Exactly solvable pieces for the SU(4) Heisenberg model on the J₁–J₂ triangular lattice, J = (1, 1/4)

SU(4) spins, each with four colours, sit on the infinite J₁–J₂ triangular lattice. Its 2D cell has one site (A), and A(1,0) is A shifted by (1,0) cells. Each cell's six bonds form two symmetry classes:
class 1, J₁ = 1: A–A(1,0), A–A(0,1), A–A(1,−1) (first neighbours, making a connected net)
class 2, J₂ = 1/4: A–A(1,1), A–A(2,−1), A–A(1,−2) (second neighbours, making separate nets)
H = Σ J Pᵢⱼ counts each bond once, and Pᵢⱼ swaps two sites' colours. Bound the ground-state energy per site, e.

Decimal bounds are rounded outwards (lower ones down, upper ones up). Gaps and percentages come from the printed numbers.

Let pₖ be the mean of ⟨P⟩ over class k. The classes have 3 and 3 bonds per site, so e = 3p₁ + (3/4)p₂. An operator inequality on a small piece, averaged over its symmetry copies, constrains p₁ and p₂ in any state. Minimizing e under such constraints gives a lower bound. A piece's sites are numbered as listed. The sum C of all swaps within a set equals Σ (column − row) over the boxes of its Young diagram, which has at most four rows, and subsets' diagrams combine by the Littlewood–Richardson rule. Diagrams are given by row lengths, in the order of the C terms.

Single bonds allow −1 ≤ p₁, p₂ ≤ 1, so e ≥ −15/4, with the optimum p = (−1, −1).

Stars.
(a) On the six-arm star {A, A(1,0), A(−1,0), A(0,1), A(0,−1), A(1,−1), A(−1,1)}, P₁₂+P₁₃+P₁₄+P₁₅+P₁₆+P₁₇ = C(1…7) − C(2…7) has minimum −3, at [2³,1] [2³] (C = −6, −3), [3,2,1,1] [3,2,1] (C = −3, 0) and [4,1³] [4,1,1] (C = 0, 3), and next −2. Its six bonds of class 1 give 6p₁ ≥ −3, which the last optimum's −6 violates.
(b) On the twelve-arm star {A, A(1,0), A(−1,0), A(0,1), A(0,−1), A(1,1), A(1,−1), A(−1,1), A(−1,−1), A(2,−1), A(−2,1), A(1,−2), A(−1,2)}, P₁₂+P₁₃+P₁₄+P₁₅+P₁₆+P₁₇+P₁₈+P₁₉+P₁,₁₀+P₁,₁₁+P₁,₁₂+P₁,₁₃ = C(1…13) − C(2…13) has minimum −3, at [4³,1] [4³] (C = 3, 6), [5,4,3,1] [5,4,3] (C = 6, 9), [5,5,2,1] [5,5,2] (C = 9, 12) and others, and next −2. Its six class-1 and six class-2 bonds give 6p₁ + 6p₂ ≥ −3, which the last optimum's −12 violates.
By (a) and (b), e = (3/8)(6p₁) + (1/8)(6p₁ + 6p₂) ≥ −9/8 − 3/8 = −3/2, now at p = (−1/2, 0).

Simplices gain nothing, as p = (−1/2, 0) still satisfies all 5 inequalities kept for these pieces, which aren't listed here.

Complete multipartite pieces.
(c) On the complete bipartite graph of 2 + 3 sites {A, A(1,0), A(0,1), A(0,−1), A(1,−1)}, P₁₃+P₁₄+P₁₅+P₂₃+P₂₄+P₂₅ = C(1…5) − C(3…5) − C(1,2) has minimum −4, at [2,1³] [2,1] [1,1] (C = −5, 0, −1), and next −3, for example at [2,1³] [1³] [2] (C = −5, −3, 1). Its bonds 1–3, 1–4, 1–5, 2–3, 2–5 (class 1) and 2–4 (class 2) give 5p₁ + p₂ ≥ −4, which the last optimum's −5/2 satisfies.
They gain nothing, as p = (−1/2, 0) still satisfies all 10 inequalities kept for these pieces. The others aren't listed here.

Pieces with weighted inner bonds gain nothing, as p = (−1/2, 0) still satisfies all 145 inequalities kept for these pieces, which aren't listed here.

Trial states give upper bounds.
A group of n sites, antisymmetrized in n colours, has P = −1 inside. Between groups of n and m sites with s colours in common, ⟨P⟩ = s/(nm).
Colour {A, A(−1,0), A(0,−1)} with 1,2,3, {A(1,0), A(0,1), A(1,1)} with 1,2,4 and {A(2,1), A(1,2), A(2,2)} with 2,3,4, and repeat by (3,0) and (0,3). Then p₁ = (9 × (−1) + 18 × 2/9)/27 = −5/27 and p₂ = 2/9, so e ≤ −7/18 < −0.3888.
Colour {A, A(−1,0), A(0,−1), A(−1,1)} with 1,2,3,4, and repeat by (2,−2) and (1,1). Then p₁ = (5 × (−1) + 7 × 1/4)/12 = −13/48 and p₂ = (−1 + 11 × 1/4)/12 = 7/48, so e ≤ −45/64 < −0.7031.
Random colours have e = 15/16, and the second state gains 105/64 on that.

Each row keeps the pieces above it, except in the last column. Gaps run from the exact fractions above to the −45/64 of the second state, relative to that gain.
pieces added | inequalities kept for these pieces (the strongest for each left side) | e ≥ | gap | e ≥ from these and single bonds
single bonds | 4 | −3.7500 | 186% | −3.7500
stars | 7 | −1.5000 | 49% | −1.5000
simplices | 5 | −1.5000 | 49% | −3.7500
complete multipartite pieces | 10 | −1.5000 | 49% | −2.2500
pieces with weighted inner bonds | 145 | −1.5000 | 49% | −1.7308
The last column also rests on:
  6p₁ + 2p₂ ≥ −4, from equal weights on the complete bipartite graph of 2 + 4 sites {A, A(1,0), A(0,1), A(0,−1), A(1,1), A(1,−1)}
  9p₁ − 3p₂ ≥ −6, from weights 3 (1–2, 1–3, 1–4) and −1 (2–3, 2–4, 3–4) on the tetrahedron {A, A(1,0), A(0,−1), A(−1,1)}
  14p₁ + 4p₂ ≥ −8, from weights 2 (1–2) and 1 (1–3, 1–4, 1–5, 1–6, 1–7, 1–8, 2–3, 2–4, 2–5, 2–6, 2–7, 2–8, 3–4, 3–5, 6–7, 6–8) on the 8-site piece {A, A(1,0), A(0,1), A(1,1), A(−1,1), A(1,−1), A(0,−1), A(2,−1)}
  for complete multipartite pieces, e = (3/8)(5p₁ + p₂) + (3/16)(6p₁ + 2p₂) ≥ −3/2 − 3/4 = −9/4
  for pieces with weighted inner bonds, e = (1/52)(9p₁ − 3p₂) + (21/104)(14p₁ + 4p₂) ≥ −3/26 − 21/13 = −45/26
Of the inequalities kept in all rows together, 161 aren't printed above, as no bound in the table needs them.

So −1.5000 ≤ e ≤ −0.7031. The second state leaves slack 11/8 in (a) and 9/4 in (b). Multiplied by 3/8 and 1/8, that is 65% and 35% of the gap of 51/64. With e ≤ −45/64, single bonds and the lettered inequalities force −0.500 ≤ p₁ ≤ −0.145; p₂ ≥ −0.355. Separable pairs have p₁ ≥ 0, so there are entangled bonds in class 1.

Varying J₂ alone also uses:
  6p₂ ≥ −3, from equal weights on the six-arm star {A, A(1,1), A(−1,−1), A(2,−1), A(−2,1), A(1,−2), A(−1,2)}
The bound is then a broken line:
J₂ | optimal p | e ≥
0 to 1 | (−1/2, 0) | −3/2
1 to 2 | (0, −1/2) | −(3/2)J₂